14 strictly correlated electrons in a dome-shaped dot with an exponential core

In the continuous plane, 14 electrons have a density ρ that is the sum of a part ∝ exp(−2r), holding 6, and a part ∝ (1 − r²/100) for r < 10, holding 8. Pairs at distance d repel with w = 1/d. V is the least mean repulsion of any plan, a joint distribution of the 14 positions with density ρ.

Bounds on V and on integrals are rounded outwards (lower ones down, upper ones up), and percentages come from the printed numbers unless stated otherwise. The tangent's constant term is rounded down.

For a closed-form bound, project each position stereographically to a unit vector X in three dimensions, with r = 1.2 on the equator. Then 1/d = cc′/|X − X′| for c² = 2.4/(1.44 + r²). By its tangent in |X − X′|² near 1.5², 1/|X − X′| is at least 0.7037 + 0.2963 X·X′. The pair sums are squares of Σc and ΣcX less self-terms, and a mean square is at least the squared mean. With ∫ρc ≥ 8.831, ∫ρc² ≤ 7.682 and |∫ρcX| ≥ 0.52, this gives V ≥ ½[0.7037(8.831² − 7.682) + 0.2963(0.52² − 7.682)] ≥ 23.6.

Upper bounds. The mean number N(r) within r is 1, 2, … at r = 0.361, 0.582, 0.812, 1.08, 1.43, 1.95, 2.75, 3.69, 4.58, 5.41, 6.23, 7.07, 8.04. Cut ρ into 2800 thin annuli of equal weight, deal them into 200 equally likely configurations, optimize each one's angles and rotate it at random. Placing electrons at N(r) = t, 1 + t, 2 + t, … for 0 < t < 1 gives V ≤ 26.7978, the zigzag t, 2 − t, 2 + t, 4 − t, 4 + t, … gives 26.6411, and annealing the deal gives 26.6193 (13 s).

Lower bounds. Suppose w ≥ g = u(r) + u(r′) + Σ_{l≤L} K_l(r, r′) cos lθ at all radii and mutual angles θ, where each kernel K_l is positive semidefinite. Summed over all pairs and self-pairs, its term is a sum of squared multipole moments, which average at least those of ρ (zero for l > 0). So V ≥ 13∫ρu + ½∬ρρK₀ − ½Σ∫ρK_l(r, r). A semidefinite program finds g in 20 radial splines, and interval arithmetic checks it everywhere, lowering it slightly where needed. Gaps to the best plan are relative to its repulsion:
L | unknowns | V ≥ | gap | time | g at r = r′ = 2.7
0 | 210 | 21.4346 | 19% | 6 s | 0.185
1 | 420 | 25.5006 | 4.2% | 7 s | 0.257 + 0.092 cos θ
2 | 630 | 26.3914 | 0.86% | 8 s | 0.293 + 0.139 cos θ + 0.031 cos 2θ
3 | 840 | 26.5706 | 0.18% | 8 s | 0.306 + 0.158 cos θ + 0.045 cos 2θ + 0.008 cos 3θ
4 | 1050 | 26.5925 | 0.10% | 10 s | 0.309 + 0.163 cos θ + 0.048 cos 2θ + 0.011 cos 3θ + 0.001 cos 4θ
6 | 1470 | 26.5944 | 0.094% | 13 s | 0.309 + 0.162 cos θ + 0.048 cos 2θ + 0.010 cos 3θ + 0.001 cos 4θ
Terms of g under 0.0005 in size are left out.

So 26.5944 ≤ V ≤ 26.6193. What follows is uncertified. In the best plan, multipole fluctuations account for 3% of the unrounded gap (l = 0), 18% (l = 1), 4% (l = 2), 3% (l = 3), 3% (l = 4) and 2% (l = 5). The rest is any other l, w − g on the plan's pairs, and discretization.

The bound's derivative approximates the Kantorovich potential v = δV/δρ; a trap −v would balance the repulsion. The last three columns are averages over the best plan, for an electron at r and for the count within r:
r | N(r) | ρ | v − v(9.2) | r² × outward force | distance to nearest neighbour | count's variance
0.14 | 0.20 | 2.9 | 7.26 | 0.03 | 0.71 | 0.2
0.26 | 0.59 | 2.3 | 7.02 | 0.16 | 0.69 | 0.2
0.59 | 2.04 | 1.2 | 6.01 | 1.13 | 0.74 | 0.5
0.92 | 3.43 | 0.66 | 4.99 | 2.39 | 0.87 | 0.3
1.4 | 4.92 | 0.28 | 3.85 | 3.89 | 1.1 | 0.1
2.1 | 6.22 | 0.11 | 2.78 | 5.31 | 1.7 | 0.3
3.4 | 7.69 | 0.049 | 1.69 | 6.87 | 2.7 | 0.3
4.7 | 9.14 | 0.040 | 1.07 | 8.51 | 3.6 | 0.1
5.9 | 10.60 | 0.033 | 0.677 | 9.89 | 4.6 | 0.4
7.1 | 12.03 | 0.025 | 0.378 | 10.96 | 5.3 | 0.3
8.5 | 13.38 | 0.014 | 0.111 | 11.94 | 5.9 | 0.2
9.2 | 13.81 | 0.0078 | 0 | 12.31 | 6.2 | 0.2

How closely the rounded series for g follow w at r = r′ = 2.7 (rounded and not yet lowered, they can slightly exceed it):
θ | w | L = 1 | L = 2 | L = 4 | L = 6
15° | 1.419 | 0.346 | 0.454 | 0.516 | 0.515
30° | 0.716 | 0.337 | 0.429 | 0.474 | 0.473
45° | 0.484 | 0.322 | 0.391 | 0.415 | 0.415
60° | 0.370 | 0.303 | 0.347 | 0.355 | 0.356
75° | 0.304 | 0.281 | 0.302 | 0.302 | 0.303
90° | 0.262 | 0.257 | 0.262 | 0.262 | 0.262
105° | 0.233 | 0.233 | 0.230 | 0.234 | 0.233
120° | 0.214 | 0.211 | 0.208 | 0.214 | 0.214
150° | 0.192 | 0.177 | 0.188 | 0.191 | 0.192
180° | 0.185 | 0.165 | 0.185 | 0.184 | 0.186

Each program's dual is a relaxed pair distribution. In any plan 14 + 2⟨Σ_{i<j} cos lθ⟩ is a mean square, but these distributions need to keep it nonnegative only for l ≤ L:
l | L = 1 | L = 2 | L = 4 | L = 6 | plan
1 | 0.4 | 0.1 | 0.3 | 0.3 | 0.1
2 | −155 | 1.7 | 0.6 | 0.6 | 0.6
3 | 49 | −123 | 4 | 4 | 1.0
4 | 159 | 69 | 8 | 9 | 11
5 | −37 | 7 | −9 | 11 | 9
6 | −97 | 100 | 52 | 59 | 20